The order of the low levels of He₂H₃⁵⁺ (line, R = 1.5 bohr)

Two electrons move in the continuum around fixed nuclei: He(1), H(1), H(2), H(3) and He(2) lie on a line in that order, with spacing R, where R = 1.5. In atomic units Ĥ = h₁ + h₂ + 1/r₁₂, with h = −∇²/2 − 2/r_He(1) − 1/r_H(1) − 1/r_H(2) − 1/r_H(3) − 2/r_He(2). Energies omit the nuclear repulsion, 2·1/1.5 + 2·2/1.5 + 1/3 + 2·2/3 + 2·2/4.5 + 4/6 ≈ 7.222. The point group is D∞h, of whose rotations about the z axis only multiples of 45° are used to sort the states. Levels are numbered 1¹Σg⁺, 2¹Σg⁺, … in each sector. How much of their order can be proved?

Bounds are rounded outwards (lower ones down, upper ones up). Gaps come from the printed numbers.

The states of h below −1.18 are counted by the eigenvalues above 1 of its Birman–Schwinger kernel. Expanding that in 1925 Sturmians, with a bound on the rest, shows that eigenvalue number 24 is at most 0.976, so there are only 23: 5×σg + 4×σu + 3×πu + 2×πg + δg + δu. Gaussian orbitals |i⟩ approximate those, and πg + σg more allow for correlation. Bounds on their residuals prove h ≥ Σ eᵢ|i⟩⟨i| − 1.18(1 − P), where P projects on all 26. These are the main ones used below, with their radius about the centre of charge, their mean inverse distance from each kind of centre (which shows where they sit) and their e:

orbital | √⟨r²⟩ | ⟨1/r_He(1)⟩ | ⟨1/r_H(1)⟩ | ⟨1/r_H(2)⟩ | e
1σg | 2.78 | 0.96 | 0.56 | 0.43 | −3.658
1σu | 2.87 | 1.01 | 0.54 | 0.38 | −3.640
2σg | 1.74 | 0.49 | 0.68 | 1.07 | −3.102
2σu | 2.17 | 0.56 | 0.81 | 0.61 | −2.626
1πu | 2.4 | 0.34 | 0.48 | 0.53 | −2.087
3σg | 2.3 | 0.51 | 0.70 | 0.83 | −1.994

Without repulsion a configuration has its bare energy, the sum of its e. A state with an electron outside P is only known to lie above −3.658 − 1.18 = −4.838, a ceiling on every bound from these orbitals. Bazley's projection restores part of the repulsion: by Cauchy–Schwarz, 1/r₁₂ is at least the operator that is (Q r₁₂ Q)⁻¹ on a set Q of configurations and 0 elsewhere, so that replacement lowers every level. Here Q holds all 676 products, and the true Ĥ in the same space gives upper bounds (31 s). Each gap is relative to the level's distance below the one-electron ion at −3.657.

level | leading configuration (uncertified) | its bare energy | lower | upper | gap
1¹Σg⁺ | (1σg)² 52% | −3.658 − 3.658 = −7.316 | −7.108 | −7.105 | 0.087%
1³Σu⁺ | 1σg 1σu over 99% | −3.658 − 3.640 = −7.298 | −7.107 | −7.105 | 0.058%
1¹Σu⁺ | 1σu 2σg 56% | −3.640 − 3.102 = −6.742 | −6.522 | −6.481 | 1.5%
2¹Σg⁺ | 1σg 2σg 52% | −3.658 − 3.102 = −6.760 | −6.515 | −6.472 | 1.5%
1³Σg⁺ | 1σg 2σg 95% | −3.658 − 3.102 = −6.760 | −6.422 | −6.416 | 0.22%
2³Σu⁺ | 1σu 2σg 94% | −3.640 − 3.102 = −6.742 | −6.401 | −6.395 | 0.22%
2¹Σu⁺ | 1σg 1σu 45% | −3.658 − 3.640 = −7.298 | −6.270 | −6.184 | 3.4%
3¹Σg⁺ | 1σg 2σg 28% | −3.658 − 3.102 = −6.760 | −6.266 | −6.181 | 3.4%
3³Σu⁺ | 1σg 2σu 91% | −3.658 − 2.626 = −6.284 | −5.897 | −5.879 | 0.81%
2³Σg⁺ | 1σu 2σu 90% | −3.640 − 2.626 = −6.266 | −5.886 | −5.869 | 0.77%
3¹Σu⁺ | 1σg 2σu 54% | −3.658 − 2.626 = −6.284 | −5.763 | −5.683 | 3.9%
4¹Σg⁺ | 1σu 2σu 55% | −3.640 − 2.626 = −6.266 | −5.756 | −5.679 | 3.8%
5¹Σg⁺ | (2σg)² 87% | −3.102 − 3.102 = −6.204 | −5.630 | −5.584 | 2.4%
1³Πu | 1σg 1πu 81% | −3.658 − 2.087 = −5.745 | −5.458 | −5.452 | 0.33%
1¹Πu | 1σg 1πu 78% | −3.658 − 2.087 = −5.745 | −5.450 | −5.444 | 0.34%
1¹Πg | 1σu 1πu 76% | −3.640 − 2.087 = −5.727 | −5.448 | −5.443 | 0.28%
1³Πg | 1σu 1πu 79% | −3.640 − 2.087 = −5.727 | −5.446 | −5.441 | 0.28%
4³Σu⁺ | 2σg 2σu 97% | −3.102 − 2.626 = −5.728 | −5.343 | −5.326 | 1.0%
3³Σg⁺ | 1σg 3σg 91% | −3.658 − 1.994 = −5.652 | −5.267 | −5.210 | 3.7%
5³Σu⁺ | 1σu 3σg 91% | −3.640 − 1.994 = −5.634 | −5.255 | −5.199 | 3.6%

The same calculation puts every other level at −5.192 or above, so exactly 8·1 + 2·2 + 8·3 + 2·6 = 48 states lie lower, counting each level's spin and spatial degeneracy. The proved order is {1¹Σg⁺, 1³Σu⁺} < {1¹Σu⁺, 2¹Σg⁺} < 1³Σg⁺ < 2³Σu⁺ < {2¹Σu⁺, 3¹Σg⁺} < {3³Σu⁺, 2³Σg⁺} < {3¹Σu⁺, 4¹Σg⁺} < 5¹Σg⁺ < 1³Πu < {1¹Πu, 1¹Πg, 1³Πg} < 4³Σu⁺ < {3³Σg⁺, 5³Σu⁺}, with overlapping enclosures in braces.

Separate Temple–Lehmann bounds with correlated Gaussians narrow 1¹Σg⁺ to [−7.1054906, −7.1054682], 1³Σu⁺ to [−7.1051693, −7.1051564], 1¹Σu⁺ to [−6.488670, −6.488172], 2³Σu⁺ to [−6.39623, −6.39611] and 3³Σu⁺ to [−5.88286, −5.88253]. That sharpens the order to 1¹Σg⁺ < 1³Σu⁺ < {2¹Σg⁺, 1¹Σu⁺} < 1³Σg⁺ < 2³Σu⁺ < {2¹Σu⁺, 3¹Σg⁺} < {2³Σg⁺, 3³Σu⁺} < {3¹Σu⁺, 4¹Σg⁺} < 5¹Σg⁺ < 1³Πu < {1¹Πu, 1¹Πg, 1³Πg} < 4³Σu⁺ < {3³Σg⁺, 5³Σu⁺}.

Where one configuration makes up at least half of both a triplet and a singlet of the same symmetry, the best of these enclosures test Hund's rule. The means are those of the pure configuration in each spin:

configuration | levels | ⟨r₁₂⟩ | ⟨1/r₁₂⟩ | singlet − triplet | lower level
1σg 2σg | 1³Σg⁺, 2¹Σg⁺ | 3.11, 2.85 | 0.372, 0.555 | [−0.099, −0.050] | singlet
1σu 2σg | 2³Σu⁺, 1¹Σu⁺ | 3.25, 2.88 | 0.373, 0.516 | [−0.092560, −0.091942] | singlet
1σg 2σu | 3³Σu⁺, 3¹Σu⁺ | 3.18, 3.00 | 0.417, 0.595 | [0.11953, 0.19986] | triplet
1σu 2σu | 2³Σg⁺, 4¹Σg⁺ | 3.26, 3.05 | 0.407, 0.589 | [0.113, 0.207] | triplet
1σg 1πu | 1³Πu, 1¹Πu | 3.42, 3.31 | 0.355, 0.394 | [0.002, 0.014] | triplet
1σu 1πu | 1³Πg, 1¹Πg | 3.45, 3.42 | 0.351, 0.379 | [−0.007, 0.003] | undecided